Two-sided Dirac bounds for a quark with scalar confinement

In the continuum in three dimensions (ħ = c = 1, unit mass), the radial Dirac equations are G′ + κG/r = (1 + S + E − V)F and F′ − κF/r = (1 + S − E + V)G, with V = 0 and S = 0.4r. Bound the lowest level above −1 for κ = −3, κ = 2 and κ = −4. Errors are relative to E.

Bounds are rounded outwards (lower ones down, upper ones up). Errors come from the printed numbers.

Eliminating F shows that Q = ∫[(G′ + κG/r)²/(1 + S + E − V) + (1 + S − E + V)G²] dr vanishes on an eigenfunction. Its denominator is positive for E > −1, as V ≤ S. Completing the square with any guess y(r) for −F/G gives Q ≥ ∫(1 + y²)(L − E)G² dr, where L = V + ((1 + S)(1 − y²) + y′ − 2κy/r)/(1 + y²). So E ≥ inf L. Since Q falls as E rises, any G with Q < 0 at a trial energy puts a level below it (Talman's minimax). Averages are taken in G². From a simple start, and with coefficients from convex optimization, each step adds the term that does best and can be rounded and proved in interval arithmetic, with near ties going to the shorter formula. A few of the others, picked by rank, are compared with it, using unrounded and uncertified optima. The tables give L at a few radii, the lower bound's error, and the time to round and prove it. Errors are measured from the middle of a validated node count's interval.

Take κ = −3.
1. With y = 0.3, L = V + (0.91(1 + S) + 1.8/r)/1.09 ≥ 2.32, tightest at r ≈ 2.2.
2. Adding r/(5 + r) removes 99.8% of the error. That gain would be 98% as large with r e^(−0.1r) and 46% with 1/(1 + r). With y = 0.0068 + 0.93246r/(5 + r), y′ + 6y/r = 0.0408/r + 0.93246(35 + 6r)/(5 + r)² and L ≥ 2.40111, tightest at r ≈ 1.6 and 3.0.
A node count gives 2.4012524 < E < 2.4012525.
step | L(1) | L(1.7) | L(2.4) | L(3.2) | L(4) | error | time
1 | 2.820 | 2.374 | 2.324 | 2.420 | 2.583 | 3.4% | 9 ms
2 | 2.40271 | 2.40113 | 2.40119 | 2.40115 | 2.40190 | 0.0059% | 60 ms
G = r³ e^(−1.4r) has ⟨V + S⟩ ≈ 1.00000 and ⟨1.4²/(3.445 + S − V)⟩ ≈ 0.44400, whose sum is below 1.445, so E ≤ 2.445 (1.8%). G = r³ e^(−4.7√(r² + 64)) has ⟨V + S⟩ ≈ 0.96898408 and ⟨(4.7r/√(64 + r²))²/(3.40129 + S − V)⟩ ≈ 0.43229765, whose sum is below 1.40129, so E ≤ 2.40129 (0.0016%). The Schrödinger equation gives about 2.830, rest mass included, which these bounds exclude even without the node count.

Take κ = 2.
1. With y = −1.48/r + 0.44, y′ − 4y/r = 7.4/r² − 1.76/r and L ≥ 2.375, tightest at r ≈ 0 and 2.3.
2. Adding 1/(5 + r) removes 98% of the error. That gain would be 99% as large with r/(2 + r). With y = −1.4517/r + 0.982 − 4.108/(5 + r), y′ − 4y/r = 7.2585/r² − 3.928/r + 20.54(4 + r)/(r(5 + r)²) and L ≥ 2.4439, tightest at r ≈ 2.1.
3. Adding 1/(0.2 + r) removes 98% of the error. That gain would be 99.9% as large with r/(0.1 + r). With y = −1.424/r + 0.9734 − 3.97644/(5 + r) − 0.054375/(0.2 + r), y′ − 4y/r = 7.12/r² − 3.8936/r + 19.8822(4 + r)/(r(5 + r)²) + 0.271875(4 + 25r)/(r(1 + 5r)²) and L ≥ 2.444992, tightest at r ≈ 0.88, 1.9 and 3.1.
A node count gives 2.4450088 < E < 2.4450089.
step | L(0.9) | L(1.6) | L(2.3) | L(3.1) | L(4) | error | time
1 | 2.680 | 2.465 | 2.376 | 2.436 | 2.597 | 2.9% | 60 ms
2 | 2.4527 | 2.4451 | 2.4441 | 2.4450 | 2.4454 | 0.045% | 0.2 s
3 | 2.444993 | 2.445001 | 2.444999 | 2.444992 | 2.445117 | 0.00069% | 0.3 s
G = r³ e^(−1.4r) has ⟨V + S⟩ ≈ 1.00000 and ⟨(5/r − 1.4)²/(3.49 + S − V)⟩ ≈ 0.48979, whose sum is below 1.49, so E ≤ 2.49 (1.8%). G = r³ e^(−4.54√(r² + 64)) has ⟨V + S⟩ ≈ 0.98687862 and ⟨(5/r − 4.54r/√(64 + r²))²/(3.44505 + S − V)⟩ ≈ 0.45816314, whose sum is below 1.44505, so E ≤ 2.44505 (0.0017%).

Take κ = −4.
1. With y = 0.3, L = V + (0.91(1 + S) + 2.4/r)/1.09 ≥ 2.549, tightest at r ≈ 2.6.
2. Adding r e^(−0.1r) removes 99% of the error. That gain would be 99% as large with r/√(25 + r²). With y = 0.031 + 0.13696r e^(−0.1r), y′ + 8y/r = 0.248/r + 0.013696(90 − r)e^(−0.1r) and L ≥ 2.62256, tightest at r ≈ 2.1 and 3.5.
3. Adding r/(5 + r) removes 40% of the error. That gain would be 60% as large with e^(−2r). With y = 0.01 + 0.055r e^(−0.1r) + 0.5409r/(5 + r), y′ + 8y/r = 0.08/r + 0.0055(90 − r)e^(−0.1r) + 0.5409(45 + 8r)/(5 + r)² and L ≥ 2.62281, tightest at r ≈ 3.1.
A node count gives 2.6231900 < E < 2.6231901.
step | L(1) | L(2.1) | L(2.8) | L(3.5) | L(5) | error | time
1 | 3.371 | 2.585 | 2.556 | 2.633 | 2.945 | 2.8% | 7 ms
2 | 2.6536 | 2.62259 | 2.62298 | 2.62257 | 2.6334 | 0.024% | 70 ms
3 | 2.62870 | 2.62296 | 2.62289 | 2.62300 | 2.63263 | 0.014% | 0.2 s
G = r⁴ e^(−1.6r) has ⟨V + S⟩ = 9/8 ≈ 1.12500 and ⟨1.6²/(3.663 + S − V)⟩ ≈ 0.53784, whose sum is below 1.663, so E ≤ 2.663 (1.5%). G = r⁴ e^(−4.63√(r² + 64)) has ⟨V + S⟩ ≈ 1.12371401 and ⟨(4.63r/√(64 + r²))²/(3.62322 + S − V)⟩ ≈ 0.49950036, whose sum is below 1.62322, so E ≤ 2.62322 (0.0011%).

Without the node counts, the best bounds above put E(2) − E(−3) between 0.04370 and 0.04394, which fixes the sign of this spin–orbit splitting, and E(−4) − E(2) between 0.17776 and 0.17823.